Hydrogen in a hard sphere with an axial octupole and a magnetic field

In atomic units and without spin, H = ½(p + A)² − 1/r + 0.0006(2z³ − 3x²z − 3y²z), with A = 0.1(−y, x, 0), in the continuum ball r < 6, with ψ = 0 at its wall. Enclose E, the lowest level with L_z = 0. Levels are counted within that sector.

Bounds are rounded outwards (lower ones and floors down, upper ones up). Gaps come from the printed numbers.

Split off U = 0.0006(2z³ − 3x²z − 3y²z) + 0.005(x² + y²), which is at least −0.2592 in the ball. The rest, including 0.1L_z, separates, and local energies bound its first levels:
level | orbital | at least | with U = −0.2592
1 | 1s | −0.4993 | −0.7585
2 | 2p | −0.0556 | −0.3148
3 | 2s | 0.0127 | −0.2465
4 | 3d | 0.1803 | −0.0789
5 | 4f | 0.4215 | 0.1623

Try f = (6 − r)Y(0, 0), where Y(ℓ, m) are normalized spherical harmonics with Condon–Shortley signs.
  (2z³ − 3x²z − 3y²z)Y(0, 0) = r³[(2√7/7)Y(3, 0)], and ⟨r³⟩ = 270/7.
  (x² + y²)Y(0, 0) = r²[(2/3)Y(0, 0) − (2√5/15)Y(2, 0)], and ⟨r²⟩ = 72/7.
With ⟨½p²⟩ = 5/36 and ⟨1/r⟩ = 5/12, E ≤ 5/36 − 5/12 + 6/175 ≤ −0.2434, and the variance is 0.09539. Temple's bound E ≥ ⟨H⟩ − variance/(ρ − ⟨H⟩) needs a floor ρ under level 2 but above ⟨H⟩, and −0.3148 is too low.

To raise it, replace U by sU − 0.2592(1 − s), so that every level rises with s. A floor ρ for one level then stays valid at larger s. There, each negative root of (H − ρ)v = μ(H − ρ)²v in a basis gives a floor ρ + 1/μ for one of the levels below (Lehmann). With 105 polynomials, and each s chosen beforehand from their Ritz values:
s | floor used | new floors, from level 1 | seconds, given the matrices
0.8 | 0.1623 for level 5 | −0.5437, −0.0925, −0.0085, 0.1550 | 0.004
1 | 0.1550 for level 4 | −0.4900, −0.0375, 0.0500 | 0.004
With ρ = −0.0375 as the floor for level 2, the single function f gives about −0.24349 − 0.09539/0.2060, so E ≥ −0.71. Two orthogonal functions, each normalized, do better:
function | row of H | row of H² | coefficient
(6 − r)Y(0, 0) | −0.2435, 0.2432 | 0.1547, −0.1095 | 5
(6 − r)(r − 3)Y(0, 0) | 0.2432, 0.0400 | −0.1095, 0.3263 | −1
That mixture has ⟨H⟩ ≈ −8.4795/26 ≈ −0.3261, ⟨H²⟩ ≈ 5.2888/26 ≈ 0.2034 and variance 0.0971, so −0.67 ≤ E ≤ −0.32.

Lehmann's lower bound is Temple's for the best mixture. Here it and Ritz's upper bound use polynomials in r, x, y and z that vanish at the wall, and Δ ≈ 0.452 is the distance to level 2.
degree | functions | Lehmann from −0.3148 | Lehmann from −0.0375 | Ritz | gap/Δ | seconds, given the matrices
1 | 1 | no bound | −0.71 | −0.24 | 1.0 | 0.003
2 | 3 | −2.4 | −0.67 | −0.38 | 0.64 | 0.003
3 | 6 | −1.12 | −0.65 | −0.46 | 0.42 | 0.003
4 | 10 | −0.68 | −0.556 | −0.485 | 0.16 | 0.003
5 | 15 | −0.513 | −0.4980 | −0.4895 | 0.019 | 0.003
7 | 28 | −0.49008 | −0.490006 | −0.489965 | 9.1e-5 | 0.003
9 | 45 | −0.48996737 | −0.489967245 | −0.489967171 | 1.6e-7 | 0.004

The best function has ⟨2z³ − 3x²z − 3y²z⟩ ≈ −0.135 (f has 0) and ⟨x² + y²⟩ ≈ 1.82 (f has 6.86), and its largest weights are 0.99988 on Y(0, 0), 7.6e-5 on Y(2, 0), 4.2e-5 on Y(3, 0) and 3.7e-7 on Y(1, 0) (uncertified).

Scaling the applied fields:
factor | steps in s | level 2's floor before | after | lower | upper
0.1 | 0 | −0.0816 | −0.0816 | −0.499182 | −0.499181
0.3 | 1 | −0.1334 | −0.0737 | −0.498418 | −0.498417
0.7 | 2 | −0.2371 | −0.0465 | −0.494651 | −0.494650
1 | 2 | −0.3148 | −0.0375 | −0.489968 | −0.489967
1.3 | 3 | −0.3926 | −0.0261 | −0.483823 | −0.483822